A relativistic kinetic energy with a quadratic-plus-quartic potential on the line

(a) A particle on the line has H = √(p² + M²) + V with M = 0 and V = x⁴/4 + x²/2 (ħ = c = 1). Enclose its lowest energy E₀.
(b) As in (a), with V = x⁴/4 + x².
(c) As in (a), with V = x⁴/4 + 4x².

Bounds are rounded outwards (lower ones down, upper ones up). Gaps and percentages come from the rounded numbers as printed.

(a) As e^(−t|p|) preserves positivity, Barta's |p| ≥ (|p|φ)/φ holds for φ > 0. On the Poisson kernel b(b² + x²)^(−1), |p| acts as −∂/∂b. Take x > 0, since all terms are even.

φ = (16/9 + x²)^(−1) gives |p| ≥ (4/3 − 3x²/4)/(16/9 + x²). With U = V + (4/3 − 3x²/4)/(16/9 + x²),
  (9x² + 16)(U − 11/16) = 9x⁶/4 + 17x⁴/2 − 79x²/16 + 1 = (x² − 1/3)²(9x²/4 + 9) + x⁴ + 13x²/16 ≥ 0
so E₀ ≥ 11/16 > 0.687.

Upper bound. The state ψ = e^(−a²x²/2) has ⟨H⟩ = a/√π + 3/(16a⁴) + 1/(4a²). That is least near a = 1.21, and a = 5/4 gives E₀ ≤ 5/(4√π) + 48/625 + 4/25 < 0.943.

So 0.687 ≤ E₀ ≤ 0.943, a gap of 27% of the height above M + min V (0.940). Numerically (uncertified) E₀ ≈ 0.9402. On the same scale the lower bound misses it by 27%, and the upper by 0.30%.

(b) φ = (1 + x²)^(−1) gives |p| ≥ (1 − x²)/(1 + x²). With U = V + (1 − x²)/(1 + x²),
  (x² + 1)(U − 17/20) = x⁶/4 + 5x⁴/4 − 17x²/20 + 3/20 = (289/240)(x² − 6/17)² + x⁶/4 + 11x⁴/240 ≥ 0
so E₀ ≥ 17/20 = 0.85.

Upper bound. The state ψ = e^(−a²x²/2) has ⟨H⟩ = a/√π + 3/(16a⁴) + 1/(2a²). That is least near a = 1.36, and a = 4/3 gives E₀ ≤ 4/(3√π) + 243/4096 + 9/32 < 1.093.

So 0.850 ≤ E₀ ≤ 1.093, a gap of 22% of the height above M + min V (1.09). Numerically (uncertified) E₀ ≈ 1.0912. On the same scale the lower bound misses it by 22%, and the upper by 0.17%.

(c) φ = (4/9 + x²)^(−1) gives |p| ≥ (2/3 − 3x²/2)/(4/9 + x²). With U = V + (2/3 − 3x²/2)/(4/9 + x²),
  (9x² + 4)(U − 4/3) = 9x⁶/4 + 37x⁴ − 19x²/2 + 2/3 = (1083/32)(x² − 8/57)² + 9x⁶/4 + 101x⁴/32 ≥ 0
so E₀ ≥ 4/3 > 1.333.

Upper bound. The state ψ = e^(−a²x²/2) has ⟨H⟩ = a/√π + 3/(16a⁴) + 2/a². That is least near a = 1.95, and a = 2 gives E₀ ≤ 2/√π + 3/256 + 1/2 = 131/256 + 2/√π < 1.641.

So 1.333 ≤ E₀ ≤ 1.641, a gap of 19% of the height above M + min V (1.63). Numerically (uncertified) E₀ ≈ 1.6323. On the same scale the lower bound misses it by 18%, and the upper by 0.53%.